Which orbitals give the best lower bound from a few operators: 5 electrons in 5 orbitals of the radical cation of ethynol with its C1–C2–O angle at 140°

C₂H₂O⁺, the radical cation of ethynol (SMILES C#CO, with its heavy atoms numbered from the left), with its C1–C2–O angle set to 140°. It lies in the xy plane. Bond lengths in Å: C1–C2 1.24; C2–O 1.22. We keep 5 electrons in 5 atom-centred combinations of ROHF/cc-pVDZ orbitals of the doublet, and freeze the other 16. They are 1 = pz(C2), 2 = pz(O), 3 = p(C1), 4 = sp(C2), 5 = pz(C1).

Let a_p and b_p remove an up and a down electron from orbital p, and E_pq = a_p†a_q + b_p†b_q. Then H = Σ h_pq E_pq + ½ Σ (pq|rs) (E_pq E_rs − δ_qr E_ps) is defined by these rounded integrals, with h_pq = h_qp and (pq|rs) = (qp|rs) = (rs|pq). Any others are set to zero. That can drop small repulsion integrals. With that and the rounding, this H is only a model of the active space. Energies are in millihartree.
h11 = −2304, h22 = −2400, h33 = −1982, h44 = −2283, h55 = −1967, h12 = −149, h15 = −163, h25 = 21, h34 = −158
(11|11) = 671, (11|22) = 376, (11|33) = 349, (11|44) = 590, (11|55) = 361, (22|22) = 815, (22|33) = 233, (22|44) = 357, (22|55) = 221, (33|33) = 619, (33|44) = 352, (33|55) = 560, (44|44) = 670, (44|55) = 346, (55|55) = 631
(12|12) = 6, (14|14) = 40, (15|15) = 7, (24|24) = 2, (34|34) = 7, (35|35) = 32, (45|45) = 3
(11|12) = −5, (11|15) = −5, (11|25) = −4, (11|34) = −4, (22|12) = −5, (22|15) = −9, (22|25) = 9, (22|34) = −12, (33|12) = −7, (33|15) = −2, (33|25) = 6, (33|34) = −2, (44|12) = −8, (44|15) = −6, (44|25) = −2, (44|34) = −7, (55|12) = −8, (55|25) = 6, (55|34) = −2
(12|15) = −2, (14|24) = −3, (14|35) = 4, (14|45) = −2, (15|34) = 4

E₀ is the lowest energy of this finite-basis H for 5 electrons with total spin 1/2. ⟨H⟩ is linear in the moments γ_pq = ⟨E_pq⟩ and Γ(pq|rs) = ⟨E_pq E_rs⟩ − δ_qr γ_ps, the spin-free one- and two-electron reduced density matrices (RDMs). As H is real, we can take the state to be real, with γ_pq = γ_qp and Γ(pq|rs) = Γ(rs|pq) = Γ(qp|sr). Minimizing ⟨H⟩ over all values of the moments that meet a chosen set of necessary conditions is a semidefinite program, and gives a lower bound (the variational 2-RDM method, or bootstrap).

Our operators are the excitations E_pq, the triplet excitations M_pq = √6 b_p†a_q, the singlet pairs S_pq = b_q a_p + b_p a_q, the triplet pairs T_pq = √6 a_q a_p, the hole pairs S† and T†, and c_p = √2 a_p and c†. The square roots only clear fractions. Averaging a state over all directions of its spin leaves γ and Γ unchanged, so we always do so, for trial states too. Then γ and Γ determine the averages of our operators' products. Normal ordering gives
⟨E_pq†E_rs⟩ = δ_pr γ_qs + Γ(qp|rs)
⟨M_pq†M_rs⟩ = 3δ_pr γ_qs − Γ(qp|rs) − 2Γ(qs|rp)
⟨S_pq†S_rs⟩ = Γ(pr|qs) + Γ(ps|qr)
⟨T_pq†T_rs⟩ = Γ(pr|qs) − Γ(ps|qr)
For holes, add 2δ_pq w_rs + 2δ_rs w_pq − δ_ps w_rq − δ_rq w_ps to each Γ(pq|rs), where w = δ − γ.

The N-representability conditions that we impose are:
- Sum rules, two for the number of electrons and one for the total spin: Σ γ_pp = 5, Σ_r Γ(pq|rr) = 4γ_pq and Σ Γ(pq|qp) = −4.
- Box bounds: 0 ≤ γ_pp ≤ 2, 0 ≤ Γ(pp|qq) ≤ 4, and any other γ is within ±1 and Γ within ±2.
- ⟨A†A⟩ ≥ 0 for each single operator A above.
- The square O†O has ⟨O†O⟩ ≥ 0 for every real combination O of the operators in a chosen basis, so that their moment matrix ⟨A†B⟩ is positive semidefinite. It has a block for each type of operator, and the constant 1 counts as type E. Complete blocks give the P (S, T), Q (S†, T†) and G (E, M) conditions.

This H is small enough to diagonalize, so we do that first. To make a trial state, we take the main kets of the exact lowest state, and optimize and round their amplitudes. This trial state, which we don't normalize, gives an upper bound. In its kets, pq creates the singlet pair a_p†b_q† + a_q†b_p†, pp creates a_p†b_p†, and a lone p creates a_p†.
ψ = 50|22 34 5⟩ + 45|22 44 5⟩ + 39|22 34 1⟩ + 32|22 33 1⟩ + 25|22 33 5⟩ + 24|12 34 5⟩ + 24|22 44 1⟩ − 22|11 34 2⟩ + 20|12 44 5⟩ − 19|11 33 2⟩ − 12|11 44 2⟩ + 12|12 33 5⟩ + 7|11 34 5⟩ − 7|15 34 2⟩ − 7|44 55 2⟩ + 6|11 44 5⟩ − 6|15 44 2⟩ − 5|34 55 2⟩ + 4|11 33 5⟩ − 4|15 33 2⟩ + 3|22 35 4⟩ + 2|12 35 4⟩ − 2|33 55 2⟩
Its energy is U ≈ −7961.674, and its correlation energy, counted from the determinant of its most occupied natural orbitals, is 50. The orbitals hold 0.68, 1.65, 0.92, 1.08 and 0.67 electrons. By the gap we mean U minus the lower bound, and by a gain or loss a rise or fall of the lower bound. We also solve with complete blocks beforehand, and use that bound and E₀ to judge our progress and decide when to stop.

We start with these operators in the basis:
Complete blocks: S†
The bound is then −8965.

A complete block is the same condition in any orbitals, but a few operators are not, and nor are the box bounds. We add up to 21 operators in these orbitals, and then start again in localized orbitals that span the same space. To set that budget, we made a first run in each set of orbitals, not shown here. Each could go past 9 operators while its gap was still large, but had to stop once it had 21 or more. They added 21 and 21 respectively, and both were cut off with their gaps still large. We took the smallest number, but at least 9. At each step we look for single operators or small groups that would rule out the current minimizer, and shortlist them, mainly by cheap estimates that use ψ. We try each candidate by solving again, and keep the one that raises the bound most per operator. Those that we show or work through are picked afterwards: the winner, and a sample that favours large gains and violations. Choices are made before rounding, and ties or very near ties are broken arbitrarily. Gains, losses and computed bounds follow from the rounded gaps, so a very small gain or loss shows as zero. Moments, matrix entries, weights and other diagnostics are each rounded from unrounded values, so they can disagree in the last digits, or show as zero when small. Numbers are computed in floating point unless they are called proved. Proved bounds are rounded outwards, and the windows between them come from the printed numbers, as do percentages. By the minimizer we mean the optimal moments, taken near their analytic centre if they aren't unique.

In tables, O combines the new operators, and perhaps some already in the basis, so that its square has a negative average at the minimizer.

Steps 1 and 2, showing only what we keep:
step | gap | add | O | ⟨O†O⟩ | in ψ | gain
1 | 1003 | c1, c2, c5 | c1 − 0.9 c5 − 0.7 c2 | −2.2 | 0.18 | 153
2 | 850 | c1†, c2†, c5† | c2† + 0.9 c1† + 0.8 c5† | −2.6 | 0.56 | 129

The dual solution is a certificate: it writes ⟨H⟩ as the bound plus nonnegative terms, such as weighted squares. A term's slack is its value in ψ, so the slacks add up to the gap and show where the bound, or ψ, falls short. In a tight certificate, an operator's square can therefore have a large weight only if the operator nearly annihilates ψ. A certificate's split into squares isn't unique, so squares that we quote in different places can come from different splits.

Step 3. The gap is 721. We try 22 candidates, and show 6.
Slack in each block or other part of the certificate, leaving out any that rounds to zero: box bounds 253, single operators 211, S† 214, c 13, c† 30.
The off-diagonal moments that lower the minimizer's energy most, relative to ψ, are γ15 = 0.70 (0.48 in ψ; coefficient −326 in ⟨H⟩, counting every term with this moment), Γ(12|55) = 2 (0.50 in ψ; coefficient −16 in ⟨H⟩) and γ34 = 1 (0.93 in ψ; coefficient −316 in ⟨H⟩).
Gains from some candidates: M34 and M44 → 11; S33 and S34 → 59; S33, S34 and S44 → 93; T23 and T35 → 30; T23† and T35† → 26; T35† and T45† → 15.
A larger group can help where its members can't. So when progress is slow, we may also add many of a block's operators at once, and repeatedly drop those that the certificate needs least. Of the groups along the way that are small enough for one step (never over 14) and keep over 15% of the gain that the pruning starts with, we take the one that gains most per operator. Blocks that are hardly violated or lack fewer than four operators are left out. A dash means that the operators added gain too little to be worth pruning, or that pruning left no such group.
block | lowest eigenvalue if complete | missing operators | gain from all | group left by pruning | its gain | per operator
E | −6.8 | 26 | 686 | 1, E11, E22, E34, E43, E44 | 419 | 70
M | −8.4 | 25 | 424 | M11, M13, M23, M31, M32, M33, M34, M43, M44, M51, M53, M54 | 194 | 16
S | −3.3 | 15 | 343 | S33, S34, S44 | 93 | 31
T | −6.6 | 10 | 98 | T23, T24, T35 | 38 | 13
T† | −11 | 10 | 207 | T13†, T14†, T23†, T24†, T35†, T45† | 179 | 30
We keep the constant, E11, E22, E34, E43 and E44.

Step 4, showing only what we keep:
step | gap | add | O | ⟨O†O⟩ | in ψ | gain
4 | 302 | E15 | E15 + 0.7 E34 − 0.6 E22 | −4.4 | 0.83 | 47

Step 5. The gap is 255.1. We try 22 candidates, and show 12.
Terms with most slack, taking at most one from each block: the square of S22† + 0.73 S11† + 0.63 S44† + 0.36 S55† + … with weight 18 has 37; 16(2 + Γ(25|33)) has 31; the square of E11 + 0.88 E44 + 0.72 E22 − 2.83 + … with weight 208 has 26.
(a) The minimizer has Γ(12|44) = −1.25 (0.71 in ψ; coefficient −16 in ⟨H⟩). For A = E11, B = E12 and C = E44,
⟨A†A⟩ = γ11 + Γ(11|11) = 0.85
⟨A†B⟩ = γ12 + Γ(11|12) = 1.04, ⟨B†B⟩ = γ22 + Γ(12|21) = 1.30
⟨A†C⟩ = Γ(11|44) = 0.76, ⟨B†C⟩ = Γ(12|44) = −1.25, ⟨C†C⟩ = γ44 + Γ(44|44) = 1.12
So O = A − B − C has ⟨O†O⟩ = −2.8, against 2.3 in ψ.
Adding E12 gains 7.1.
(b) The minimizer has Γ(33|44) = 0.90 (0.65 in ψ), Γ(34|44) = 0.40 (0.52 in ψ; coefficient −14 in ⟨H⟩), Γ(34|43) = 0.90 (0.65 in ψ; coefficient 7 in ⟨H⟩), γ33 = 0.90, γ34 = 1.00, γ44 = 0.90 and Γ(44|44) = 0.22. For O = M43 − 0.6 M44,
⟨O†O⟩ = [3γ33 − 2Γ(33|44) − Γ(34|43)] + 0.36[3γ44 − 3Γ(44|44)] − 1.2[3γ34 − 3Γ(34|44)] = 0.00 + 0.73 − 2.16 = −1.43, against 0.05 in ψ.
Adding M43 and M44 gains 28.8.
(c) The minimizer has Γ(11|25) = 1.16 (−0.15 in ψ; coefficient −8 in ⟨H⟩), Γ(15|52) = −0.97 (−0.17 in ψ; coefficient 0 in ⟨H⟩), γ11 = 0.84, γ15 = 0.62, γ55 = 0.79, Γ(11|11) = 0.01, Γ(11|15) = 0.14, Γ(15|51) = 0.52 and Γ(25|52) = −0.79. For O = E25 − 0.7 E11 + 0.6 E15,
⟨O†O⟩ = [γ55 + Γ(25|52)] + 0.49[γ11 + Γ(11|11)] + 0.36[γ55 + Γ(15|51)] − 1.4Γ(11|25) + 1.2Γ(15|52) − 0.84[γ15 + Γ(11|15)] = 0.00 + 0.42 + 0.47 − 1.62 − 1.16 − 0.64 = −2.53, against 0.20 in ψ.
Adding E25 gains 35.9.
Gains from other candidates: E21 → 7.2; E25, E33 and E52 → 69.1; E33 and E52 → 60.9; E51 → 7.9; E52 → 30.4; T13 and T45 → 11.4; T23 and T35 → 17.7; T14† and T24† → 7.5; T23† and T35† → 20.9.
We keep E25, which moves an electron from pz(C1) to pz(O). The new certificate has E25 in the square of E25 − 0.82 E11 − 0.31 E22 + 1.97 + …, with weight 10, and its cross terms with E25 supply 32 of the coefficient 42 of γ25 in ⟨H⟩.

If a square averages to −v at the minimizer, forcing it up to zero should raise the bound by about kv²/2, where k is its stiffness. A new operator often gains more than that, since it allows other squares too. One extra solve gives the stiffness of every square: 1/k = gᵀ(∇²Φ)⁻¹g, where g is the gradient of that average with respect to the independent moments, and Φ = −μ Σ log det is the interior-point solver's barrier, summed over the blocks and scalar inequalities, at the central path's point with μ = gap/200. These estimates can be a poor guide, so we leave them out at steps where box bounds account for much of the gap.

Step 6. The gap is 219.2. We try 22 candidates, and show 6.
Slack by part: box bounds 38, single operators 52, E 47, S† 65, c 9, c† 8.
Off the diagonal, the energy is lowered most by γ15 = 0.62 (0.48 in ψ; coefficient −326 in ⟨H⟩), γ34 = 1 (0.93 in ψ; coefficient −316 in ⟨H⟩) and Γ(14|41) = −0.75 (−0.34 in ψ; coefficient 40 in ⟨H⟩).
add | lowest eigenvector of the enlarged matrix | eigenvalue −v | eigenvector's square in ψ | k | kv²/2 | gain
E12 | 0.6 E44 + 0.6 E12 − 0.3 E11 − 0.2 E15 + … | −1.3 | 0.74 | 8.3 | 7.0 | 7.6
E14, E35, E41 | 0.7 E35 + 0.5 E41 + 0.5 E14 | −2.9 | 0.26 | 26 | 109 | 40.3
E33 | 0.7 E33 − 0.6 E34 − 0.3 E44 + 0.2 E22 + … | −0.69 | 0.11 | 28 | 6.7 | 29.9
E55 | 0.6 E55 − 0.5 E22 + 0.4 E34 + 0.3 E25 + … | −0.49 | 0.32 | 42 | 5.0 | 29.9
M15, M25 | 0.7 M25 + 0.7 M15 | −2.5 | 0.14 | 2.1 | 6.6 | 4.1
T14†, T24† | 0.8 T24† + 0.7 T14† | −3.7 | 0.16 | 1.9 | 13 | 7.5
We keep E33, which counts the electrons in p(C1). The operator E33 − 0.9 E34 takes an electron from the antibonding combination of p(C1) and sp(C2), φ3 − 0.9φ4 (where φ_p is orbital p), which holds only 0.07 electrons. So its square averages to only 0.19 in ψ, against 1.2 for E33 alone. The new certificate has E33 in the square of E44 − 0.67 E33 + 0.49 E34 + 0.04 E15 − 0.88 + …, with weight 58, and its cross terms with E33 supply −3.2 of the coefficient −4 of Γ(15|33) in ⟨H⟩.

Step 7. The gap is 189.3. We try 22 candidates, and show 12.
Terms with most slack: the square of S22† + 0.7 S11† + 0.64 S44† + 0.31 S55† + … with weight 20 has 35; the square of E44 + 0.98 E11 + 0.82 E22 − 3.06 + … with weight 175 has 26; 8.0(2 + Γ(14|53)) has 16.
(a) The minimizer has Γ(25|43) = −0.66 (−0.06 in ψ; coefficient 0 in ⟨H⟩) and Γ(25|44) = 0.30 (−0.07 in ψ; coefficient −4 in ⟨H⟩). For A = E43, B = E44 and C = E52,
⟨A†A⟩ = γ33 + Γ(34|43) = 1.83
⟨A†B⟩ = γ34 + Γ(34|44) = 1.51, ⟨B†B⟩ = γ44 + Γ(44|44) = 1.53
⟨A†C⟩ = Γ(25|43) = −0.66, ⟨B†C⟩ = Γ(25|44) = 0.30, ⟨C†C⟩ = γ22 + Γ(25|52) = 1.18
So O = A − B + 0.7C has ⟨O†O⟩ = −0.43, against 0.71 in ψ.
Adding E52 would give the enlarged matrix the lowest eigenvalue −0.45, whose eigenvector's square has stiffness 25, which suggests a gain of 2.5. It gains 3.3.
(b) The minimizer has Γ(12|44) = −1.27 (0.71 in ψ; coefficient −16 in ⟨H⟩), Γ(12|33) = 1.57 (0.57 in ψ; coefficient −14 in ⟨H⟩), γ11 = 0.82, γ33 = 0.91, γ44 = 1.05, Γ(12|21) = −0.56, Γ(33|33) = 0.44, Γ(33|44) = 0.91 and Γ(44|44) = 0.49. For O = E21 − 0.7 E33 + 0.6 E44,
⟨O†O⟩ = [γ11 + Γ(12|21)] + 0.49[γ33 + Γ(33|33)] + 0.36[γ44 + Γ(44|44)] − 1.4Γ(12|33) + 1.2Γ(12|44) − 0.84Γ(33|44) = 0.26 + 0.66 + 0.55 − 2.20 − 1.52 − 0.76 = −3.01, against 1.2 in ψ.
Adding E21 would give eigenvalue −2.3 and stiffness 4.7, so we expect 12. It gains 12.8.
(c) The minimizer has Γ(14|53) = −2 (0.00 in ψ; coefficient 8 in ⟨H⟩), Γ(13|54) = 0.79 (0.00 in ψ; coefficient 0 in ⟨H⟩), Γ(11|55) = 0.65, Γ(15|51) = 0.48 and Γ(34|43) = 0.91. For O = T15 − T34,
⟨O†O⟩ = [Γ(11|55) − Γ(15|51)] + [Γ(33|44) − Γ(34|43)] − 2[Γ(13|54) − Γ(14|53)] = 0.17 + 0.00 − 5.58 = −5.41, against 0.29 in ψ.
Adding T15 and T34 would give eigenvalue −2.7 and stiffness 7.6, so we expect 28. They gain 10.5.
Gains from other candidates: E12 → 11.2; E14 and E35 → 13.8; E35, E41 and E53 → 34.1; E41 and E42 → 10.1; E51 → 11.6; M13, M14 and M45 → 11.0; S33, S34 and S55 → 15.6; S33 and S55 → 15.6; T14† and T24† → 8.5.
We keep E21, which moves an electron from pz(C2) to pz(O).

Step 8. The gap is 176.5. We try 22 candidates.
As a check, we then solve for each operator not yet in block E, with these gains: E12 → 2.9; E13 → 0.0; E14 → 0.0; E23 → 0.0; E24 → 0.0; E31 → 0.0; E32 → 0.0; E35 → 0.0; E41 → 0.0; E42 → 0.0; E45 → 0.0; E51 → 15.4; E52 → 2.0; E53 → 0.0; E54 → 0.0; E55 → 0.0.
The best of these is also the best of our candidates. We keep E51, which moves an electron from pz(C2) to pz(C1).

Step 9. The gap is 161.1. We try 22 candidates, and show 6.
Slack by part: box bounds 16, single operators 32, E 39, S† 61, c 8, c† 5.
Off the diagonal, the energy is lowered most by Γ(35|35) = −0.58 (0.00 in ψ; coefficient 32 in ⟨H⟩), γ15 = 0.53 (0.48 in ψ; coefficient −326 in ⟨H⟩) and Γ(14|41) = −0.76 (−0.34 in ψ; coefficient 40 in ⟨H⟩).
add | eigenvector | −v | in ψ | k | kv²/2 | gain
E35, E41, E53 | 0.7 E41 + 0.6 E53 + 0.4 E35 | −2.3 | 0.27 | 60 | 159 | 35.2
E41, E53 | 0.7 E41 + 0.7 E53 | −1.7 | 0.46 | 69 | 100 | 14.8
E52 | 0.5 E52 + 0.4 E43 + 0.4 E33 − 0.4 E44 + … | −0.47 | 0.24 | 15 | 1.7 | 5.2
S15, S33, S55 | 0.7 S55 + 0.6 S33 − 0.3 S15 | −1.1 | 0.18 | 76 | 46 | 18.1
S33, S55 | 0.8 S55 + 0.6 S33 | −0.83 | 0.20 | 130 | 45 | 15.7
T15, T34 | 0.7 T15 − 0.7 T34 | −2.8 | 0.15 | 9.0 | 35 | 10.8
We keep E35, E41 and E53. The new certificate has E53 in the square of E35 + 0.62 E53 + 0.25 E41, with weight 26, and its cross terms with E53 supply all of the coefficient 8 of Γ(14|53) in ⟨H⟩.

Step 10. The gap is 125.9. We try 11 candidates, and show 7.
add | eigenvector | −v | in ψ | k | kv²/2 | gain
E13 | 0.7 E41 − 0.5 E13 + 0.4 E35 + 0.1 E53 | −0.30 | 0.30 | 35 | 1.6 | 2.1
E14 | 0.8 E41 + 0.6 E14 − 0.1 E53 − 0.08 E35 | −0.27 | 0.55 | 440 | 16 | 9.0
E24 | 0.7 E24 − 0.6 E41 + 0.4 E53 − 0.2 E35 | −0.43 | 0.27 | 10 | 0.9 | 5.8
E42 | 0.8 E41 − 0.6 E42 − 0.2 E35 − 0.03 E53 | −0.63 | 0.32 | 45 | 8.9 | 9.0
E45 | 0.7 E41 − 0.7 E45 + 0.3 E35 + 0.1 E53 | −0.92 | 0.14 | 23 | 10 | 5.7
E52 | 0.5 E52 + 0.4 E33 − 0.4 E44 + 0.4 E43 + … | −0.44 | 0.23 | 18 | 1.7 | 5.1
E54 | 0.7 E54 − 0.7 E53 − 0.3 E35 − 0.2 E41 | −0.93 | 0.069 | 8.8 | 3.8 | 9.4
We keep E54, which moves an electron from sp(C2) to pz(C1). The operator E54 − 1.1 E53 takes an electron from the antibonding combination of sp(C2) and p(C1), φ4 − 1.1φ3, which holds only 0.07 electrons. So its square averages to only 0.12 in ψ, against 0.73 for E54 alone. The new certificate has E54 in the square of E53 + 0.64 E35 − 0.58 E54 + 0.41 E41, with weight 17.

With 21 operators added, the bound is −8078.2 and the gap is 116.5.

The sum-of-squares certificate for the conditions that we chose, rounded to rational numbers and verified in exact arithmetic, proves E₀ ≥ −8078.2. These are some of its main squares:
weight | operator | slack
250 | E44 + 0.85 E11 + 0.7 E22 − 2.67 + … | 16
136 | c1 − 0.83 c5 − 0.49 c2 | 8
126 | c2† + 0.65 c1† + 0.18 c5† | 4
To see why c1 and c2 go together, note that c1|12 34 5⟩ = c2|22 34 5⟩. These kets have amplitudes 24 and 50 in ψ, so they cancel in c1 − 0.48 c2. Its square averages to 0.44 in ψ, against 0.68 for c1 alone.
The operator c2† + 0.5 c1† puts an electron into the bonding combination of pz(O) and pz(C2), φ2 + 0.5φ1, which already holds 1.97 electrons. So its square averages to only 0.040 in ψ, against 0.35 for c2† alone.

With the trial state, we have proved −8078.2 ≤ E₀ ≤ −7961.6, a window of 116.6, or 2.3 times ψ's correlation energy. Our earlier diagonalization gave E₀ ≈ −7962.9, so the lower bound is off by 115.3 and the upper by 1.3.

Now take localized orbitals. In terms of the first set of orbitals χ, they are:
1 = πz(C2–O) ≈ 0.44χ1 + 0.89χ2 + 0.10χ5
2 = π(C1–C2) ≈ 0.66χ3 + 0.75χ4
3 = πz(C1–C2) ≈ 0.47χ1 − 0.32χ2 + 0.82χ5
4 = π*(C1–C2) ≈ 0.75χ3 − 0.66χ4
5 = πz*(C1–C2) ≈ −0.77χ1 + 0.32χ2 + 0.56χ5
The integrals are rounded afresh, so E₀ may change a little:
h11 = −2505, h22 = −2308, h33 = −2177, h44 = −1958, h55 = −1989, h13 = −38, h15 = 56, h24 = 131, h35 = 168
(11|11) = 658, (11|22) = 323, (11|33) = 325, (11|44) = 326, (11|55) = 412, (22|22) = 500, (22|33) = 434, (22|44) = 490, (22|55) = 452, (33|33) = 487, (33|44) = 443, (33|55) = 451, (44|44) = 512, (44|55) = 457, (55|55) = 511
(12|12) = 4, (13|13) = 55, (14|14) = 4, (15|15) = 73, (23|23) = 18, (24|24) = 145, (25|25) = 19, (34|34) = 14, (35|35) = 116, (45|45) = 20
(11|13) = −98, (11|15) = 75, (11|24) = −71, (11|35) = −110, (22|13) = 49, (22|15) = −52, (22|24) = −27, (22|35) = −2, (33|13) = 45, (33|15) = −22, (33|24) = 39, (33|35) = 53, (44|13) = 43, (44|15) = −41, (44|35) = 20, (55|13) = 33, (55|15) = −49, (55|24) = −45, (55|35) = −34
(12|14) = −3, (12|23) = 6, (12|25) = −6, (12|45) = 8, (13|15) = −55, (13|24) = 5, (13|35) = 23, (14|23) = −2, (14|25) = 6, (14|34) = 3, (14|45) = −4, (15|24) = 31, (15|35) = 14, (23|25) = −2, (23|34) = 6, (23|45) = 15, (24|35) = 98, (25|34) = 12, (25|45) = −8, (34|45) = 3

As before, we first diagonalize H, solve with complete blocks, and make a trial state:
ψ = 100|11 22 3⟩ − 16|11 44 3⟩ − 7|11 24 5⟩ − 5|22 33 5⟩ − 5|22 55 3⟩ − 4|22 33 1⟩ − 3|11 22 5⟩ + 3|22 35 1⟩ − 2|11 23 4⟩ + 2|11 45 2⟩ − 2|11 55 3⟩ − 2|15 24 3⟩
Its energy is U ≈ −7965.402, and its correlation energy, counted from its first ket, is 49. The orbitals hold 1.99, 1.94, 0.99, 0.06 and 0.02 electrons.

With the same starting basis, the bound is −10149.

Steps 1 to 10, showing only what we keep:
step | gap | add | O | ⟨O†O⟩ | in ψ | gain
1 | 2184 | E24, E33, E35 | E35 + 0.9 E24 + 0.8 E33 | −10 | 0.7 | 733
2 | 1451 | E42 | E35 + 0.8 E42 | −2.3 | 1.0 | 384
3 | 1067 | E11 | E11 − E24 − E35 − 0.8 E33 | −7.1 | 1.6 | 305
4 | 762 | E15 | E15 + E24 | −3.9 | 0.12 | 266
5 | 496 | E44 | E44 + 0.7 E35 + 0.6 E42 | −5.3 | 0.72 | 165
6 | 331 | E53 | E24 + E35 + E53 | −1.1 | 0.82 | 74
7 | 257.3 | E13 | E13 + E24 | −3.8 | 0.09 | 75.3
8 | 182.0 | E55 | E35 − E55 | −2.0 | 0.06 | 51.4
9 | 130.6 | E23, E45, E54 | E54 + 0.8 E23 + 0.7 E45 | −6.0 | 0.08 | 51.0
10 | 79.6 | E21, E34 | E21 + E34 | −3.9 | 0.10 | 22.5

Step 11. The gap is 57.1. We try 22 candidates, and show 9.
Slack by part: single operators 2, E 25, S† 30.
(a) The minimizer has Γ(25|54) = 0.55 (0.00 in ψ; coefficient −16 in ⟨H⟩), γ55 = 0.05, Γ(25|52) = −0.05 and Γ(45|54) = −0.05. For O = E25 − E45,
⟨O†O⟩ = [γ55 + Γ(25|52)] + [γ55 + Γ(45|54)] − 2Γ(25|54) = 0.00 + 0.00 − 1.10 = −1.10, against 0.03 in ψ.
Adding E25 would give eigenvalue −0.60 and stiffness 77, so we expect 14. It gains 11.3.
(b) The minimizer has γ44 = 0.11, Γ(22|44) = 0.03, Γ(24|42) = 0.03, Γ(24|55) = 0.01 and Γ(55|55) = 0. For O = M24 + M55,
⟨O†O⟩ = [3γ44 − 2Γ(22|44) − Γ(24|42)] + [3γ55 − 3Γ(55|55)] − 2[Γ(24|55) + 2Γ(25|54)] = 0.24 + 0.15 − 2.22 = −1.83, against 0.20 in ψ.
Adding M24 and M55 would give eigenvalue −0.91 and stiffness 24, so we expect 10. They gain 5.8.
Gains from other candidates: E12 → 0.5; E51 → 5.7; M25 and M34 → 1.2; M25 and M45 → 5.8; S22 and S44 → 3.1; S33 and S55 → 2.5; T25 and T45 → 5.1.
We keep E25, which moves an electron from πz*(C1–C2) to π(C1–C2). Since E25 takes an electron from the nearly empty πz*(C1–C2), it nearly annihilates ψ, and its square averages to only 0.0039 there. The new certificate has E25 in the square of E25 + 0.16 E34 − 0.13 E45 − 0.11 E54 + …, with weight 69, and its cross terms with E25 supply 22 of the coefficient 24 of Γ(25|43) in ⟨H⟩.

Step 12. The gap is 45.8. We try 22 candidates, and show 9.
(a) The minimizer has Γ(23|45) = −0.10 (0.00 in ψ; coefficient 30 in ⟨H⟩), Γ(22|44) = 0.01, Γ(24|42) = 0.01, Γ(25|43) = 0.00, Γ(33|55) = 0.01 and Γ(35|53) = 0.01. For O = T24 + T35,
⟨O†O⟩ = [Γ(22|44) − Γ(24|42)] + [Γ(33|55) − Γ(35|53)] + 2[Γ(23|45) − Γ(25|43)] = 0.00 + 0.00 − 0.20 = −0.20, against 0.018 in ψ.
Adding T24 and T35 would give eigenvalue −0.10 and stiffness 470, so we expect 2.4. They gain 2.3.
(b) The minimizer has Γ(15|24) = −0.29 (−0.08 in ψ; coefficient 62 in ⟨H⟩). For A = E15, B = E24, C = E42 and D = E51,
⟨A†A⟩ = γ55 + Γ(15|51) = 0.060
⟨A†B⟩ = Γ(15|42) = 0.073, ⟨B†B⟩ = γ44 + Γ(24|42) = 0.129
⟨A†C⟩ = Γ(15|24) = −0.292, ⟨B†C⟩ = Γ(24|24) = −0.413, ⟨C†C⟩ = γ22 + Γ(24|42) = 1.89
⟨A†D⟩ = Γ(15|15) = −0.239, ⟨B†D⟩ = Γ(15|24) = −0.29, ⟨C†D⟩ = Γ(15|42) = 0.07, ⟨D†D⟩ = γ11 + Γ(15|51) = 1.97
So O = A + 0.8B + 0.3C + 0.2D has ⟨O†O⟩ = −0.045, against 0.087 in ψ.
Adding E51 would give eigenvalue −0.056 and stiffness 2800, so we expect 4.4. It gains 5.9.
(c) The minimizer has Γ(35|35) = −0.18 (0.00 in ψ; coefficient 116 in ⟨H⟩), Γ(33|33) = 0.02 and Γ(55|55) = 0.00. For O = S55 + 0.9 S33,
⟨O†O⟩ = 2Γ(55|55) + 1.62Γ(33|33) + 3.6Γ(35|35) = 0.00 + 0.03 − 0.65 = −0.62, against 0.024 in ψ.
Adding S33 and S55 would give eigenvalue −0.33 and stiffness 58, so we expect 3.2. They gain 3.7.
Gains from other candidates: the constant → 4.9; E14 → 1.8; E31 → 1.7; S22, S33 and S44 → 3.0; T15, T24 and T35 → 2.5; T15†, T24† and T35† → 3.3.
We keep E51, which moves an electron from πz(C2–O) to πz*(C1–C2). The new certificate has E51 in the square of E24 + 0.48 E35 + 0.35 E15 + 0.1 E51 + …, with weight 148, and its cross terms with E51 supply 29 of the coefficient 62 of Γ(15|24) in ⟨H⟩.

Step 13. The gap is 39.9. We try 22 candidates, and show 11.
(a) The minimizer has Γ(14|52) = 0.12 (0.00 in ψ; coefficient 12 in ⟨H⟩) and Γ(12|54) = −0.11 (0.00 in ψ; coefficient 16 in ⟨H⟩). For A = T15†, B = T24† and C = T35†,
⟨A†A⟩ = 6 − 3γ11 − 3γ55 + Γ(11|55) − Γ(15|51) = 0
⟨A†B⟩ = Γ(12|54) − Γ(14|52) = −0.23, ⟨B†B⟩ = 6 − 3γ22 − 3γ44 + Γ(22|44) − Γ(24|42) = 0
⟨A†C⟩ = −3γ13 + Γ(13|55) − Γ(15|53) = −0.45, ⟨B†C⟩ = Γ(23|45) − Γ(25|43) = −0.10, ⟨C†C⟩ = 6 − 3γ33 − 3γ55 + Γ(33|55) − Γ(35|53) = 2.91
So O = A + 0.9B + 0.2C has ⟨O†O⟩ = −0.51, against 0.090 in ψ.
Adding T15†, T24† and T35† would give eigenvalue −0.28 and stiffness 47, so we expect 1.8. They gain 2.7.
(b) The minimizer has Γ(34|43) = −0.12 (−0.03 in ψ; coefficient 14 in ⟨H⟩) and Γ(14|45) = 0.16 (0.00 in ψ; coefficient −8 in ⟨H⟩). For A = E45, B = E34, C = E54 and D = E41,
⟨A†A⟩ = γ55 + Γ(45|54) = 0.020
⟨A†B⟩ = Γ(34|54) = 0.0022, ⟨B†B⟩ = γ44 + Γ(34|43) = 0.000
⟨A†C⟩ = Γ(45|45) = 0.043, ⟨B†C⟩ = Γ(34|45) = 0.005, ⟨C†C⟩ = γ44 + Γ(45|54) = 0.093
⟨A†D⟩ = γ15 + Γ(14|45) = 0.086, ⟨B†D⟩ = Γ(14|34) = −0.076, ⟨C†D⟩ = Γ(14|54) = −0.04, ⟨D†D⟩ = γ11 + Γ(14|41) = 1.85
So O = A − 0.9B − 0.4C − 0.1D has ⟨O†O⟩ = −0.015, against 0.085 in ψ.
Adding E41 would give eigenvalue −0.012 and stiffness 540, so we expect less than 0.1. It gains 0.3.
Gains from other candidates: the constant → 4.2; E14 → 1.8; E22 → 4.2; E52 → 1.9; S22 and S44 → 2.7; S23 and S45 → 1.9; S33 and S55 → 4.8; T24 and T35 → 2.4; T15† and T24† → 1.2.
We keep the constant.

Step 14. The gap is 35.7. We try 22 candidates, and show 9.
Terms with most slack: the square of E35 + 0.79 E24 + 0.34 E53 + 0.37 + … with weight 146 has 11; the square of S33† + 0.95 S11† + 0.76 S22† − 0.6 S15† + … with weight 21 has 8.
(a) The minimizer has Γ(34|34) = −0.20 (0.00 in ψ; coefficient 14 in ⟨H⟩), Γ(25|34) = −0.16 (0.05 in ψ; coefficient 24 in ⟨H⟩), Γ(34|43) = −0.105 (−0.03 in ψ; coefficient 14 in ⟨H⟩), γ33 = 0.99, γ44 = 0.11, γ55 = 0.05, Γ(25|43) = 0.001 and Γ(25|52) = −0.05. For O = E34 + 0.7 E25 + 0.3 E43,
⟨O†O⟩ = [γ44 + Γ(34|43)] + 0.49[γ55 + Γ(25|52)] + 0.09[γ33 + Γ(34|43)] + 1.4Γ(25|43) + 0.6Γ(34|34) + 0.42Γ(25|34) = 0.005 + 0.000 + 0.080 + 0.001 − 0.120 − 0.067 = −0.101, against 0.15 in ψ.
Adding E43 would give eigenvalue −0.084 and stiffness 220, so we expect 0.8. It gains 1.8.
(b) The minimizer has Γ(24|24) = −0.42 (−0.30 in ψ; coefficient 145 in ⟨H⟩) and Γ(25|34) = −0.16 (0.05 in ψ; coefficient 24 in ⟨H⟩). For A = M24, B = M35 and C = M42,
⟨A†A⟩ = 3γ44 − 2Γ(22|44) − Γ(24|42) = 0.23
⟨A†B⟩ = −2Γ(23|54) − Γ(24|53) = −0.02, ⟨B†B⟩ = 3γ55 − 2Γ(33|55) − Γ(35|53) = 0.04
⟨A†C⟩ = −3Γ(24|24) = 1.27, ⟨B†C⟩ = −Γ(24|35) − 2Γ(25|34) = 0.52, ⟨C†C⟩ = 3γ22 − 2Γ(22|44) − Γ(24|42) = 5.55
So O = A + 0.8B − 0.3C has ⟨O†O⟩ = −0.29, against 0.14 in ψ.
Adding M24, M35 and M42 would give eigenvalue −0.17 and stiffness 94, so we expect 1.4. They gain 1.9.
(c) The minimizer has Γ(35|35) = −0.21 (0.00 in ψ; coefficient 116 in ⟨H⟩), Γ(33|33) = 0.03 and Γ(55|55) = 0. For O = S55 + 0.9 S33,
⟨O†O⟩ = 2Γ(55|55) + 1.62Γ(33|33) + 3.6Γ(35|35) = 0.00 + 0.05 − 0.76 = −0.71, against 0.024 in ψ.
Adding S33 and S55 would give eigenvalue −0.38 and stiffness 54, so we expect 3.9. They gain 4.2.
Gains from other candidates: S22, S33 and S44 → 1.8; S23 and S45 → 2.1; S33 and S44 → 0.6; T15, T24 and T35 → 1.9; T24 and T35 → 1.9; T12† and T23† → 0.6.
We keep S33 and S55.

Step 15. The gap is 31.5. We try 14 candidates.
Off the diagonal, the energy is lowered most by Γ(11|13) = 0.13 (0.04 in ψ; coefficient −196 in ⟨H⟩), Γ(24|35) = −0.23 (−0.15 in ψ; coefficient 196 in ⟨H⟩), Γ(24|24) = −0.40 (−0.30 in ψ; coefficient 145 in ⟨H⟩) and γ35 = −0.07 (−0.03 in ψ; coefficient 336 in ⟨H⟩).
As a check, we then solve for each operator not yet in block E, with these gains: E12 → 1.9; E14 → 0.9; E22 → 0.0; E31 → 1.2; E32 → 0.5; E41 → 0.2; E43 → 1.9; E52 → 1.2.
And for each not yet in block S: S11 → 0.7; S12 → 0.0; S13 → 0.1; S14 → 0.0; S15 → 0.2; S22 → 0.4; S23 → 0.0; S24 → 0.2; S25 → 0.0; S34 → 0.0; S35 → 0.8; S44 → 0.8; S45 → 0.0.
The best of these is also the best of our candidates. We keep E12, which moves an electron from π(C1–C2) to πz(C2–O). Since E12 puts an electron into the nearly full πz(C2–O), it nearly annihilates ψ, and its square averages to only 0.014 there. The new certificate has E12 in the square of E34 + 0.64 E54 + 0.6 E12 + 0.4 E45 + …, with weight 28, and its cross terms with E12 supply 13 of the coefficient 16 of Γ(12|54) in ⟨H⟩.

With 21 operators added, the bound is −7994.97 and the gap is 29.57.

The sum-of-squares certificate for the conditions that we chose, rounded to rational numbers and verified in exact arithmetic, proves E₀ ≥ −7994.98. These are some of its main squares:
weight | operator | slack
205 | E24 + 0.42 E35 + 0.26 E42 + 0.23 E53 + … | 4.8
178 | S11† − 0.34 S13† + 0.33 S15† − 0.15 S35† + … | 1.4
142 | E35 − 0.38 E11 + 0.24 E33 + 0.56 + … | 2.3
Note that E24|11 44 3⟩ = E42|11 22 3⟩. These kets have amplitudes −16 and 100 in ψ, so they cancel in E24 + 0.16 E42. Its square averages to 0.029 in ψ, against 0.076 for E24 alone.

With the trial state, we have proved −7994.98 ≤ E₀ ≤ −7965.40, a window of 29.58, or 60% of ψ's correlation energy. Our earlier diagonalization gave E₀ ≈ −7966.81, so the lower bound is off by 28.17 and the upper by 1.41.

Each set of orbitals has its own trial state, and complete blocks would leave them gaps of 10.86 and 11.09. So to compare them, we give how far each gap is above that:
operators added, at most | atom-centred orbitals | localized orbitals
0 | 992 | 2173
4 | 839 | 1056
8 | 710 | 246.2
13 | 244.2 | 68.5
17 | 150.2 | 28.8
21 | 105.6 | 18.48